A Delsarte–Yudin test of a regular simplex with 9 vertices with all antipodes as a ground state of exp(−2r²) on S⁷

N = 18 classical particles lie on the unit sphere in ℝ⁸, and r is the chord between two. The energy E sums exp(−2r²) over all 153 pairs, and E₀ is its minimum. The candidate is the vectors in ℝ⁹ with 1 entry 8 and 8 entries −1, normalized, in the hyperplane of zero sum, together with their negatives.

Bounds are rounded outwards (lower ones down, upper ones up). Unlike other decimals, differences from a bound (also as percentages) use its printed value.

Each has squared length 72. Moving j of the positive entries, in C(1, j) C(8, j) ways, lowers the dot product by 81j, so the inner product of the unit vectors is 1 − (9/8)j. The negatives repeat each count with the opposite sign.

With t = x·y = 1 − r²/2, a pair has f(t) = exp(4t − 4). The zonal polynomials of S⁷ are P₁ = t, P₂ = (8t² − 1)/7, P₃ = (10t³ − 3t)/7, P₄ = (40t⁴ − 20t² + 1)/21, … Decimals are calculated from unrounded values, and then rounded.
t | partners n | f | P₂ | P₃ | P₄
−1 | 1 | 0.000335463 | 1 | −1 | 1
−1/8 | 8 | 0.011109 | −1/8 | 13/256 | 17/512
1/8 | 8 | 0.0301974 | −1/8 | −13/256 | 17/512
So E/N = ½ Σ n f = 0.165393. The candidate's structure factors S_k = 1 + Σ n P_k are S₁ = 0, S₂ = 0, S₃ = 0, S₄ = 81/32, so it's a 3-design. Any configuration's S_k are sums of squares, and for h = Σ c_k P_k,
2E/N = 18c₀ − h(1) + Σ n (f − h) + Σ_(k≥1) c_k S_k.
A bound needs h ≤ f and c₁, c₂, … ≥ 0.

Interpolating f at its own −1, −1/8, −1/8, 1/8, 1/8 gives Newton coefficients 0.000335463, 0.0123126, 0.0367124, 0.0808514, 0.106172, and h = 0.0409482 + 0.133312 P₁ + 0.177166 P₂ + 0.140206 P₃ + 0.0557403 P₄. It proves E₀/N ≥ 0.09484, and misses the candidate by (c₄S₄)/2 ≈ 0.071.

In an ideal 3-design, the 17 partners would have Σt = −1, Σt² = 5/4, Σt³ = −1. Gauss quadrature puts them at the roots of 36t² + 28t − 1, that is at −0.812, 0.0342, with weights 1.87, 15.13. Let h touch f nearby. The divided differences of f at −13/16, −13/16, 1/20, 1/20 are
order 0: 0.000710174, 0.000710174, 0.0223708, 0.0223708
order 1: 0.0028407, 0.0251137, 0.0894831
order 2: 0.0258238, 0.0746311
order 3: 0.0565882
Newton's products expand as
t + 13/16 = 13/16 + P₁
(t + 13/16)² = 201/256 + (13/8) P₁ + (7/8) P₂
(t + 13/16)²(t − 1/20) = 839/5120 + (225/256) P₁ + (441/320) P₂ + (7/10) P₃
So h = 0.0325669 + 0.0945401 P₁ + 0.100581 P₂ + 0.0396117 P₃. The slack f − h = (t + 13/16)²(t − 1/20)² f⁽⁴⁾(ξ)/24 is nonnegative, like every derivative of f. Hence E₀/N ≥ (18c₀ − h(1))/2 ≈ (18 × 0.0325669 − 0.2673)/2, and
0.15945 ≤ E₀/N ≤ 0.16540.

These bounds differ by 0.00595, which is 3.6% of the upper bound. Of the slack, 11.3% comes from t = −1, 62.0% from t = −1/8 and 26.7% from t = 1/8. The best of 100 numerical descents has the candidate's energy, to 0.01% of the gap, so its optimality is left open here.

Lower degrees give 0.123 (degree 1, contacts at −0.059) and 0.153 (degree 2, contacts at −1, 0.016).